Thermal correlation of the spin-½ XY ferromagnet on the chain at T = 3

The infinite chain has a site at each integer. Bonds join sites that differ by 1. Each site has Pauli matrices X, Y, Z, and H is the sum of −XᵢXⱼ − YᵢYⱼ over bonds. Bound ⟨X₁X₂⟩, where spin 1 is on the site at 0 and spin 2 is on the site at 1, in any equilibrium state at temperature T = 3 that has all of H's symmetries.

Bounds are rounded outwards (lower ones down, upper ones up), unless marked "about". Gaps come from the printed numbers.

In equilibrium no local operator a can lower the free energy, which gives the energy–entropy balance ⟨a†[H,a]⟩/T ≥ ⟨a†a⟩ ln(⟨a†a⟩/⟨aa†⟩). The right side is convex, and so at least its tangent (1 + t)⟨a†a⟩ − c⟨aa†⟩ whenever c ≥ eᵗ.

Let spins 3 and 4 be those at positions −1 and 2. Then [H, X₁] = 2iZ₁Y₂ + 2iZ₁Y₃ and [H, Z₁] = 2iY₁X₂ + 2iY₁X₃ − 2iX₁Y₂ − 2iX₁Y₃, and so on. Symmetry, with complex conjugation, reduces the averages needed below to m₁ = ⟨X₁X₂⟩, m₂ = ⟨Z₁Z₂⟩ and m₃ = ⟨X₂X₃⟩. Each inequality is scaled to whole numbers.

For a lower bound:
a = X₁X₂ + Y₁Y₂ − Z₁Z₂ has ⟨a†a⟩ = 3 + 4m₁ − 2m₂, ⟨aa†⟩ = 3 + 4m₁ − 2m₂ and ⟨a†[H,a]⟩ = 16m₁ + 16m₃, and with t = 0, c = 1 gives m₁ + m₃ ≥ 0.
a = X₂ + X₁ − iY₁Z₂ − iZ₁Y₂ has ⟨a†a⟩ = 4 + 4m₂, ⟨aa†⟩ = 4 + 8m₁ − 4m₂ and ⟨a†[H,a]⟩ = −8 + 16m₁ − 8m₂, and with t = −1/4, c = 11/14 gives −53 + 244m₁ − 185m₂ ≥ 0.
a = Z₂ − iX₁Y₂ + iY₁X₂ − Z₁ has ⟨a†a⟩ = 4 − 8m₁ − 4m₂, ⟨aa†⟩ = 4 + 8m₁ − 4m₂ and ⟨a†[H,a]⟩ = −16 + 48m₁ + 16m₂ − 16m₃, and with t = −1/2, c = 5/8 gives −29 + 150m₁ + 29m₂ − 32m₃ ≥ 0.
Added with weights 186, 1, 6, these make −227 + 1330m₁ − 11m₂ − 6m₃ ≥ 0. As no m exceeds 1 in size, m₁ ≥ 3/19, about 0.158.

For an upper bound:
a = X₁X₂ + Y₁Y₂ + Z₁Z₂ has ⟨a†a⟩ = 3 − 4m₁ − 2m₂, ⟨aa†⟩ = 3 − 4m₁ − 2m₂ and ⟨a†[H,a]⟩ = 16m₁ − 16m₃, and with t = 0, c = 1 gives m₁ − m₃ ≥ 0.
a = X₂ + X₁ + iY₁Z₂ + iZ₁Y₂ has ⟨a†a⟩ = 4 + 8m₁ − 4m₂, ⟨aa†⟩ = 4 + 4m₂ and ⟨a†[H,a]⟩ = 8 + 32m₁ − 8m₂ + 16m₃, and with t = 3/2, c = 9/2 gives 8 − 7m₁ + 19m₂ + 4m₃ ≥ 0.
a = Z₂ + iX₁Y₂ − iY₁X₂ − Z₁ has ⟨a†a⟩ = 4 + 8m₁ − 4m₂, ⟨aa†⟩ = 4 − 8m₁ − 4m₂ and ⟨a†[H,a]⟩ = 16 + 48m₁ − 16m₂ + 16m₃, and with t = 2, c = 15/2 gives 35 − 102m₁ − 35m₂ + 8m₃ ≥ 0.
Added with weights 60, 7, 4, these make 196 − 397m₁ − 7m₂ ≥ 0. As no m exceeds 1 in size, m₁ ≤ 203/397, about 0.511.

Imposing this for every a on k connected sites, at 12 equally spaced t up to ±1.375, with stationarity and positive density matrices on k + 1 sites, is a semidefinite program. Gaps are relative to a 14-site cluster's uncertified 0.30.
k | shapes of k sites | unknown averages | m₁ ≥ | m₁ ≤ | gap | time
1 | 1 | 2 | −0.003 | 1.000 | 334% | 0.3 s
2 | 1 | 4 | 0.174 | 0.522 | 116% | 0.1 s
3 | 1 | 15 | 0.229 | 0.401 | 57% | 0.4 s
4 | 1 | 37 | 0.259 | 0.352 | 31% | 7 s
The short upper bound above beats the row k = 2, whose grid lacks its t = 0, 3/2 and 2.

At k = 4, the range is [−0.667, 0.667] without the balance inequalities, [0.259, 0.665] with only the negative t, [0.187, 0.352] with only the positive t, and [0.253, 0.364] with four t up to ±1.125. Leaving out stationarity changes neither end by as much as 0.001. At other temperatures, with the t spaced to suit, it is [0.080, 0.085] at T = 12, [0.149, 0.177] at T = 6, [0.372, 0.583] at T = 3/2 and [0.444, 0.665] at T = 3/4.